Exactly solvable pieces for the spin-1 Heisenberg model on a 1/9-depleted triangular lattice, J = (1, 1, 1)

Spins 1 sit on an infinite triangular lattice with 1/9 of its sites removed. Its 2D cell has eight sites (A1, A2, B1 to B6), and B2(1,0) is B2 shifted by (1,0) cells. Each cell's 21 bonds form three symmetry classes:
class 1, J₁ = 1: B1–B2(1,0), B1–B4, B2–B6, B3–B5, B3–B6(0,1), B4–B5(1,−1) (making hexagons)
class 2, J₂ = 1: A1–B1, A1–B2, A1–B3, A1–B4, A1–B5, A1–B6, A2–B1, A2–B2(1,0), A2–B3, A2–B4(0,1), A2–B5(1,0), A2–B6(0,1) (making a connected net)
class 3, J₃ = 1: B1–B3, B2–B5, B4–B6 (making dimers)
H = Σ J Sᵢ·Sⱼ counts each bond once, with ħ = 1. Bound the ground-state energy per site, e.

Decimal bounds are rounded outwards (lower ones down, upper ones up). Gaps and percentages come from the printed numbers.

Let cₖ be the mean of ⟨S·S⟩ over class k. The classes have 3/4, 3/2 and 3/8 bonds per site, so e = (3/4)c₁ + (3/2)c₂ + (3/8)c₃. An operator inequality on a small piece, averaged over its symmetry copies, constrains c₁, c₂ and c₃ in any state. Minimizing e under such constraints gives a lower bound. A piece's sites are numbered as listed, and a sum of spins shares its letter with its quantum number.

Single bonds allow −2 ≤ c₁, c₂, c₃ ≤ 1, so e ≥ −21/4, with the optimum c = (−2, −2, −2).

Stars.
(a) On the five-arm star {B1, A1, A2, B3, B4, B2(1,0)}, K = S₂+…+S₆ and T = S₁+K give S₁·K = (1/2)T(T+1) − (1/2)K(K+1) − 1, with minimum −6 at (K, T) = (5, 4) (next −5 at (4, 3), then −4 at (3, 2)). Its bonds 1–5, 1–6 (class 1), 1–2, 1–3 (class 2) and 1–4 (class 3) give 2c₁ + 2c₂ + c₃ ≥ −6, which the last optimum's −10 violates.
(b) On the six-arm star {A1, B1, B2, B3, B4, B5, B6}, K = S₂+…+S₇ and T = S₁+K give S₁·K = (1/2)T(T+1) − (1/2)K(K+1) − 1, with minimum −7 at (K, T) = (6, 5) (next −6 at (5, 4), then −5 at (4, 3)). Its six bonds of class 2 give 6c₂ ≥ −7, which the last optimum's −12 violates.
By (a) and (b), e = (3/8)(2c₁ + 2c₂ + c₃) + (1/8)(6c₂) ≥ −9/4 − 7/8 = −25/8, now at c = (−4/3, −7/6, −1).

Simplices.
(c) On the triangle {A1, B1, B4}, T = S₁+S₂+S₃ gives S₁·S₂ + S₁·S₃ + S₂·S₃ = (1/2)T(T+1) − 3, with minimum −3 at T = 0 (next −2 at 1, then 0 at 2). Its bonds 2–3 (class 1) and 1–2, 1–3 (class 2) give c₁ + 2c₂ ≥ −3, which the last optimum's −11/3 violates.
(d) The triangle {A2, B1, B3} has the levels of (c). Its bonds 1–2, 1–3 (class 2) and 2–3 (class 3) give 2c₂ + c₃ ≥ −3, which the last optimum's −10/3 violates.
The new optimum also rests on a piece of an earlier kind.
(e) On the three-arm star {B1, B3, B4, B2(1,0)}, K = S₂+S₃+S₄ and T = S₁+K give S₁·K = (1/2)T(T+1) − (1/2)K(K+1) − 1, with minimum −4 at (K, T) = (3, 2) (next −3 at (2, 1), then −2 at (1, 0)). Its bonds 1–3, 1–4 (class 1) and 1–2 (class 3) give 2c₁ + c₃ ≥ −4, which the last optimum's −11/3 satisfies.
By (e), (c) and (d), e = (1/8)(2c₁ + c₃) + (1/2)(c₁ + 2c₂) + (1/4)(2c₂ + c₃) ≥ −1/2 − 3/2 − 3/4 = −11/4, now at c = (−4/3, −5/6, −4/3).

Complete multipartite pieces gain nothing, as c = (−4/3, −5/6, −4/3) still satisfies both inequalities kept for these pieces: 4c₂ ≥ −6, from equal weights on the square {A1, A2, B1, B3} (opposite corners first); and c₁ + 2c₂ + c₃ ≥ −6, from equal weights on the square {A1, B1, B3, B4} (opposite corners first).

Pieces with weighted inner bonds.
(f) On the bow tie {B1, A1, B4, A2, B2(1,0)}, K = S₂+S₃, L = S₄+S₅, M = K+L and T = S₁+M give 2S₁·M + S₄·S₅ + S₂·S₃ = T(T+1) − M(M+1) + (1/2)L(L+1) + (1/2)K(K+1) − 6, with minimum −8 at (K, L, M, T) = (1, 1, 2, 1), (1, 2, 3, 2) and (2, 2, 4, 3) (next −7 at (0, 1, 1, 0) and (0, 2, 2, 1)), up to swapping like groups of sites. Its bonds 1–3, 1–5 (class 1) and 1–2, 1–4, 2–3, 4–5 (class 2), counted with their weights, give 4c₁ + 6c₂ ≥ −8, which the last optimum's −31/3 violates.
(g) The bow tie {B1, A1, B4, A2, B3} has the levels of (f). Its bonds 1–3 (class 1), 1–2, 1–4, 2–3, 4–5 (class 2) and 1–5 (class 3), counted with their weights, give 2c₁ + 6c₂ + 2c₃ ≥ −8, which the last optimum's −31/3 violates.
(h) On the 6-site piece {B1, B3, A1, B4, A2, B2(1,0)}, K = S₃+S₄, L = S₅+S₆, M = S₂+K+L and T = S₁+M give 2S₁·M + S₅·S₆ + S₃·S₄ = T(T+1) − M(M+1) + (1/2)L(L+1) + (1/2)K(K+1) − 6, with minimum −10 at (K, L, M, T) = (1, 1, 3, 2), (1, 2, 4, 3) and (2, 2, 5, 4) (next −9 at (0, 1, 2, 1) and (0, 2, 3, 2)), up to swapping like groups of sites. Its bonds 1–4, 1–6 (class 1), 1–3, 1–5, 3–4, 5–6 (class 2) and 1–2 (class 3), counted with their weights, give 4c₁ + 6c₂ + 2c₃ ≥ −10, which the last optimum's −13 violates.
By (f), (g) and (h), e = (1/16)(4c₁ + 6c₂) + (1/8)(2c₁ + 6c₂ + 2c₃) + (1/16)(4c₁ + 6c₂ + 2c₃) ≥ −1/2 − 1 − 5/8 = −17/8, now at c = (−1, −2/3, −1).

Trial states give upper bounds.
Point the spins in a plane, with A1 at 0°, A2 at 0°, B1 at 110°, B2 at 250°, B3 at 250°, B4 at 250°, B5 at 110°, B6 at 110° in every cell. Then c₁ = cos 140°, c₂ = cos 110° and c₃ = cos 140°, so e ≤ −1.3748.
Put B2, B3 and B4 down and A1, A2, B1, B5 and B6 up in every cell. Then 6 of 6, 6 of 12 and 3 of 3 bonds are antiparallel, so c = (−1, 0, −1) and e ≤ −9/8 = −1.125.
On each antiparallel bond, with i up and j down, now apply exp(−2iθ SˣᵢSʸⱼ), and write s = sin θ, u = cos θ. These gates commute, and a partner of spin S shortens a site's mean spin by u^(2S). Summing 2S over a site's partners gives m = 6 (A1, A2, B1, B5, B6) and 10 (B2, B3, B4). With g = uᵐ⁻¹, a gated bond's ⟨S·S⟩ is multiplied by gᵢgⱼ + s(gᵢ + gⱼ), and any other's by u^(2S) for each partner that its ends don't share:
  c₁ = −u¹⁴ − su⁵ − su⁹
  c₂ = (1/2)u⁴ − (1/2)u¹⁴ − (1/2)su⁵ − (1/2)su⁹
  c₃ = −u¹⁴ − su⁵ − su⁹
At s = 0.15, c ≈ (−1.1298, −0.0872, −1.1298) and e ≤ −1.4018.
Or isolate the braced square {B1, B3, A1, A2} and the bonds {B2, B5} and {B4, B6}, repeated in every cell. Rotation-averaged ground states make all other bonds vanish. On {B1, B3, A1, A2}, K = S₃+S₄ and T = S₁+S₂+K give S₁·S₂ + S₁·K + S₂·K = (1/2)T(T+1) − (1/2)K(K+1) − 2, with minimum −5 at (K, T) = (2, 0). So e ≤ (−5 − 2 × 2)/8 = −9/8 = −1.125.

Each row keeps the pieces above it, except in the last column. Gaps run from the exact fractions above to the −1.4018 of the gated state, relative to its magnitude.
pieces added | inequalities kept for these pieces (the strongest for each left side) | e ≥ | gap | e ≥ from these and single bonds
single bonds | 6 | −5.2500 | 275% | −5.2500
stars | 13 | −3.1250 | 123% | −3.1250
simplices | 2 | −2.7500 | 96% | −3.0000
complete multipartite pieces | 2 | −2.7500 | 96% | −4.1250
pieces with weighted inner bonds | 67 | −2.1250 | 52% | −2.1250
The last column also rests on:
  for simplices, e = (3/8)c₃ + (3/4)(c₁ + 2c₂) ≥ −3/4 − 9/4 = −3
  for complete multipartite pieces, e = (3/8)c₁ + (3/16)(4c₂) + (3/8)(c₁ + 2c₂ + c₃) ≥ −3/4 − 9/8 − 9/4 = −33/8
Of the inequalities kept in all rows together, 74 aren't printed above, as no bound in the table needs them.

So −2.1250 ≤ e ≤ −1.4018. The gated state leaves slack 2.9576 in (f), 2.9576 in (g) and 2.6980 in (h). Multiplied by 1/16, 1/8 and 1/16, that is 26%, 51% and 23% of the gap of 0.7232. With e ≤ −1.4018, single bonds and the lettered inequalities force c₁ ≤ 0.798; −1.167 ≤ c₂ ≤ 0.066.

Varying J₃ alone also uses:
  4c₁ + 4c₂ + 2c₃ ≥ −9, from weights 2 (1–2, 1–3, 1–4, 1–5) and 1 (3–4, 3–5) on the 5-site piece {B1, B2(1,0), A1, B3, B4}
  6c₂ + 3c₃ ≥ −7, from weights 1 (1–2, 1–3, 1–4, 1–5, 1–6, 1–7, 2–3, 4–5, 6–7) on the three-triangle windmill {A1, B1, B3, B2, B5, B4, B6}
  3c₁ + 6c₂ ≥ −7, from weights 1 (1–2, 1–3, 1–4, 1–5, 1–6, 1–7, 2–3, 4–5, 6–7) on the three-triangle windmill {A1, B1, B4, B2, B6, B3, B5}
The bound is then a broken line:
J₃ | optimal c | e ≥
0 to 3/2 | (−1, −2/3, −1) | −7/4 − (3/8)J₃
3/2 to 2 | (−13/12, −1/2, −4/3) | −25/16 − (1/2)J₃